Lehmann's and Ritz's bounds from two functions for a linear rotor in an axial field

(a) A linear rotor has H = L² + V with V = −(1/4) cos²θ + 2 cos³θ, in units of its rotational constant. E₀ < E₁ < … are its levels among functions of θ alone. Enclose E₀ and E₁ with 2 × 2 matrices.
(b) As in (a), with V = −(1/2) cos²θ + 2 cos³θ.

Bounds, including those on roots, are rounded outwards (lower ones down, upper ones up). Percentage gaps come from the rounded numbers as printed.

(a) Here ∇²ψ = ψ″ + ψ′ cot θ, with weight sin θ. With c = cos θ ∈ [−1, 1], V = 2c³ − c²/4.

Without V, level n is n(n + 1). Since
  V + 9/4 = 2c³ − c²/4 + 9/4 = (c + 1)[2(c − 9/16)² + 207/128] ≥ 0
min–max gives E₂ ≥ 6 − 9/4 = 15/4.

Put K = H − 15/4, and take χ₁ = 1 and χ₂ = c. Then Kχ₁ = 2c³ − c²/4 − 15/4 and Kχ₂ = 2c⁴ − c³/4 − 7c/4. Averaging over the normalized measure, ⟨cⁿ⁺²⟩/⟨cⁿ⟩ = (n + 1)/(n + 3) and odd moments vanish, so ⟨c²⟩ = 1/3, ⟨c⁴⟩ = 1/5, ⟨c⁶⟩ = 1/7 and ⟨c⁸⟩ = 1/9. Then
  A₁₁ = (χ₁, Kχ₁) = ⟨2c³ − c²/4 − 15/4⟩ = −1/12 − 15/4 = −23/6
  A₁₂ = (χ₁, Kχ₂) = ⟨2c⁴ − c³/4 − 7c/4⟩ = 2/5
  A₂₂ = (χ₂, Kχ₂) = ⟨2c⁵ − c⁴/4 − 7c²/4⟩ = −1/20 − 7/12 = −19/30
  B₁₁ = (Kχ₁, Kχ₁) = ⟨4c⁶ − c⁵ + c⁴/16 − 15c³ + 15c²/8 + 225/16⟩ = 4/7 + 1/80 + 5/8 + 225/16 = 1069/70
  B₁₂ = (Kχ₁, Kχ₂) = ⟨4c⁷ − c⁶ + c⁵/16 − 11c⁴ + 11c³/8 + 105c/16⟩ = −1/7 − 11/5 = −82/35
  B₂₂ = (Kχ₂, Kχ₂) = ⟨4c⁸ − c⁷ + c⁶/16 − 7c⁵ + 7c⁴/8 + 49c²/16⟩ = 4/9 + 1/112 + 7/40 + 49/48 = 1039/630
and the overlaps are S = [[1, 0], [0, 1/3]]. A is negative definite, with determinant 2041/900.

Write E = 15/4 − s. Ritz's det(A + sS) = 0 is 300s² − 1720s + 2041 = 0, with roots of at least 4.055 and 1.677. Lehmann's det(B + sA) = 0 is 300027s² − 1868020s + 2605881 = 0, with roots of at most 4.116 and 2.111. The latter is Ritz's method for 1/K on the vectors Kχ, and gives lower bounds on E₀ and E₁, since K has no third negative level.

So −0.366 ≤ E₀ ≤ −0.305 and 1.639 ≤ E₁ ≤ 2.073, gaps of 2.7% and 19% of the numerical spacing. The uncertified numerical values are −0.3366 and 1.8997.

(b) With c = cos θ ∈ [−1, 1], V = 2c³ − c²/2.

Without V, level n is n(n + 1). Since
  V + 5/2 = 2c³ − c²/2 + 5/2 = (c + 1)[2(c − 5/8)² + 55/32] ≥ 0
min–max gives E₂ ≥ 6 − 5/2 = 7/2.

Put K = H − 7/2, and take χ₁ = 1 and χ₂ = c. Then Kχ₁ = 2c³ − c²/2 − 7/2 and Kχ₂ = 2c⁴ − c³/2 − 3c/2. Averaging over the normalized measure, ⟨cⁿ⁺²⟩/⟨cⁿ⟩ = (n + 1)/(n + 3) and odd moments vanish, so ⟨c²⟩ = 1/3, ⟨c⁴⟩ = 1/5, ⟨c⁶⟩ = 1/7 and ⟨c⁸⟩ = 1/9. Then
  A₁₁ = (χ₁, Kχ₁) = ⟨2c³ − c²/2 − 7/2⟩ = −1/6 − 7/2 = −11/3
  A₁₂ = (χ₁, Kχ₂) = ⟨2c⁴ − c³/2 − 3c/2⟩ = 2/5
  A₂₂ = (χ₂, Kχ₂) = ⟨2c⁵ − c⁴/2 − 3c²/2⟩ = −1/10 − 1/2 = −3/5
  B₁₁ = (Kχ₁, Kχ₁) = ⟨4c⁶ − 2c⁵ + c⁴/4 − 14c³ + 7c²/2 + 49/4⟩ = 4/7 + 1/20 + 7/6 + 49/4 = 1474/105
  B₁₂ = (Kχ₁, Kχ₂) = ⟨4c⁷ − 2c⁶ + c⁵/4 − 10c⁴ + 5c³/2 + 21c/4⟩ = −2/7 − 2 = −16/7
  B₂₂ = (Kχ₂, Kχ₂) = ⟨4c⁸ − 2c⁷ + c⁶/4 − 6c⁵ + 3c⁴/2 + 9c²/4⟩ = 4/9 + 1/28 + 3/10 + 3/4 = 482/315
and the overlaps are S = [[1, 0], [0, 1/3]]. A is negative definite, with determinant 51/25.

Write E = 7/2 − s. Ritz's det(A + sS) = 0 is 75s² − 410s + 459 = 0, with roots of at least 3.895 and 1.57. Lehmann's det(B + sA) = 0 is 67473s² − 403676s + 537668 = 0, with roots of at most 3.982 and 2.002.

So −0.482 ≤ E₀ ≤ −0.395 and 1.498 ≤ E₁ ≤ 1.930, gaps of 3.9% and 20% of the numerical spacing. The uncertified numerical values are −0.4385 and 1.7659.